Two-sided Dirac bounds for a quark with scalar confinement

In the continuum in three dimensions (ħ = c = 1, unit mass), the radial Dirac equations are G′ + κG/r = (1 + S + E − V)F and F′ − κF/r = (1 + S − E + V)G, with V = −0.7/r and S = 0.4 ln(1 + r). The less singular solution is taken at r = 0. Bound the lowest level above −1 for κ = −3, κ = 2 and κ = −4. Errors are relative to E.

Bounds are rounded outwards (lower ones down, upper ones up). Errors come from the printed numbers.

Eliminating F shows that Q = ∫[(G′ + κG/r)²/(1 + S + E − V) + (1 + S − E + V)G²] dr vanishes on an eigenfunction. Its denominator is positive for E > −1, as V ≤ S. Completing the square with any guess y(r) for −F/G gives Q ≥ ∫(1 + y²)(L − E)G² dr, where L = V + ((1 + S)(1 − y²) + y′ − 2κy/r)/(1 + y²). So E ≥ inf L. Since Q falls as E rises, any G with Q < 0 at a trial energy puts a level below it (Talman's minimax). Averages are taken in G². From a simple start, and with coefficients from convex optimization, each step adds the term that does best and can be rounded and proved in interval arithmetic, with near ties going to the shorter formula. A few of the others, picked by rank, are compared with it, using unrounded and uncertified optima. The tables give L at a few radii, the lower bound's error, and the time to round and prove it. Errors are measured from the middle of a validated node count's interval.

Take κ = −3.
1. With y = 0.28, L = V + (0.9216(1 + S) + 1.68/r)/1.0784 ≥ 1.613, tightest at r ≈ 3.3.
2. Adding r/(5 + r) removes 99% of the error. That gain would be 98% as large with r e^(−0.1r) and 63% with r e^(−0.2r). With y = 0.1394 + 0.3278r/(5 + r), y′ + 6y/r = 0.8364/r + 0.3278(35 + 6r)/(5 + r)² and L ≥ 1.63575, tightest at r ≈ 2.4 and 5.1.
3. Adding r/(4 + r²) removes 79% of the error. That gain would be 89% as large with r e^(−2r) and 34% with 1/(0.2 + r). With y = 0.1264 + 0.3424r/(5 + r) + 0.031r/(4 + r²), y′ + 6y/r = 0.7584/r + 0.3424(35 + 6r)/(5 + r)² + 0.031(28 + 5r²)/(4 + r²)² and L ≥ 1.635973, tightest at r ≈ 2.4 and 4.1.
A node count gives 1.6360310 < E < 1.6360312.
step | L(1) | L(2.4) | L(3.5) | L(4.8) | L(7) | error | time
1 | 1.949 | 1.630 | 1.614 | 1.634 | 1.688 | 1.4% | 20 ms
2 | 1.6504 | 1.63576 | 1.63589 | 1.63578 | 1.63650 | 0.017% | 0.1 s
3 | 1.636534 | 1.635979 | 1.635979 | 1.636008 | 1.63704 | 0.0036% | 0.3 s
G = r³ e^(−0.95r) has ⟨V + S⟩ ≈ 0.378683 and ⟨0.95²/(2.6395 + S − V)⟩ ≈ 0.260768, whose sum is below 0.6395, so E ≤ 1.6395 (0.21%). G = r³ e^(−1.11√(r² + 4)) has ⟨V + S⟩ ≈ 0.3781424 and ⟨(1.11r/√(4 + r²))²/(2.63639 + S − V)⟩ ≈ 0.2582407, whose sum is below 0.63639, so E ≤ 1.63639 (0.022%). The Schrödinger equation gives about 1.775, rest mass included, which these bounds exclude even without the node count.

Take κ = 2.
1. With y = −0.3, L = V + (0.91(1 + S) + 1.2/r)/1.09 ≥ 1.4, tightest at r ≈ 1.9.
2. Adding 1/(0.5 + r) removes 99% of the error. That gain would be 94% as large with r/√(4 + r²). With y = 0.43 − 2.251/(0.5 + r), y′ − 4y/r = −1.72/r + 9.004(2 + 5r)/(r(1 + 2r)²) and L ≥ 1.6329, tightest at r ≈ 2.1 and 4.6.
3. Adding e^(−0.5r) removes 74% of the error. That gain would be 96% as large with r/(1 + r²). With y = 0.467 − 2.551/(0.5 + r) + 0.2095e^(−0.5r), y′ − 4y/r = −1.868/r + 10.204(2 + 5r)/(r(1 + 2r)²) − 0.10475(8 + r)e^(−0.5r)/r and L ≥ 1.63438, tightest at r ≈ 1.6 and 3.6.
A node count gives 1.634894 < E < 1.634895.
step | L(1) | L(2.1) | L(3.3) | L(4.7) | L(7) | error | time
1 | 1.47 | 1.40 | 1.44 | 1.50 | 1.59 | 14% | 20 ms
2 | 1.6744 | 1.6330 | 1.6336 | 1.6329 | 1.6374 | 0.12% | 0.1 s
3 | 1.64195 | 1.63485 | 1.63441 | 1.63462 | 1.63459 | 0.031% | 0.3 s
G = r³ e^(−0.98r) has ⟨V + S⟩ ≈ 0.362178 and ⟨(5/r − 0.98)²/(2.637 + S − V)⟩ ≈ 0.274781, whose sum is below 0.637, so E ≤ 1.637 (0.13%). G = r^3.56 e^(−1.15r) has ⟨V + S⟩ ≈ 0.3635073 and ⟨(5.56/r − 1.15)²/(2.63558 + S − V)⟩ ≈ 0.2720668, whose sum is below 0.63558, so E ≤ 1.63558 (0.042%).

Take κ = −4.
1. With y = 0.26, L = V + (0.9324(1 + S) + 2.08/r)/1.0676 ≥ 1.746, tightest at r ≈ 4.4.
2. Adding 1/(5 + r) removes 98% of the error. That gain would be 99.7% as large with e^(−0.2r). With y = 0.423 − 1.606/(5 + r), y′ + 8y/r = 3.384/r − 1.606(40 + 7r)/(r(5 + r)²) and L ≥ 1.76333, tightest at r ≈ 2.2 and 5.0.
3. Adding r/√(25 + r²) removes 83% of the error. That gain would be 80% as large with r e^(−0.2r). With y = 0.49 − 1.957/(5 + r) − 0.0446r/√(25 + r²), y′ + 8y/r = 3.92/r − 1.957(40 + 7r)/(r(5 + r)²) − 0.0446(225 + 8r²)/(25 + r²)^(3/2) and L ≥ 1.763565, tightest at r ≈ 3.3 and 5.9.
A node count gives 1.7636138 < E < 1.7636139.
step | L(2) | L(3.4) | L(4.6) | L(6.2) | L(8) | error | time
1 | 1.881 | 1.758 | 1.747 | 1.764 | 1.797 | 1.0% | 20 ms
2 | 1.76338 | 1.76354 | 1.76337 | 1.76369 | 1.76567 | 0.016% | 0.1 s
3 | 1.764146 | 1.763568 | 1.763586 | 1.763570 | 1.763876 | 0.0028% | 0.2 s
G = r⁴ e^(−0.93r) has ⟨V + S⟩ ≈ 0.527943 and ⟨0.93²/(2.7669 + S − V)⟩ ≈ 0.238956, whose sum is below 0.7669, so E ≤ 1.7669 (0.19%). G = r⁴ e^(−1.12√(r² + 9)) has ⟨V + S⟩ ≈ 0.52679987 and ⟨(1.12r/√(9 + r²))²/(2.76381 + S − V)⟩ ≈ 0.23701008, whose sum is below 0.76381, so E ≤ 1.76381 (0.011%).

Without the node counts, the best bounds above put E(2) − E(−3) between −0.0021 and −0.0003, which fixes the sign of this spin–orbit splitting, and E(−4) − E(2) between 0.1279 and 0.1295.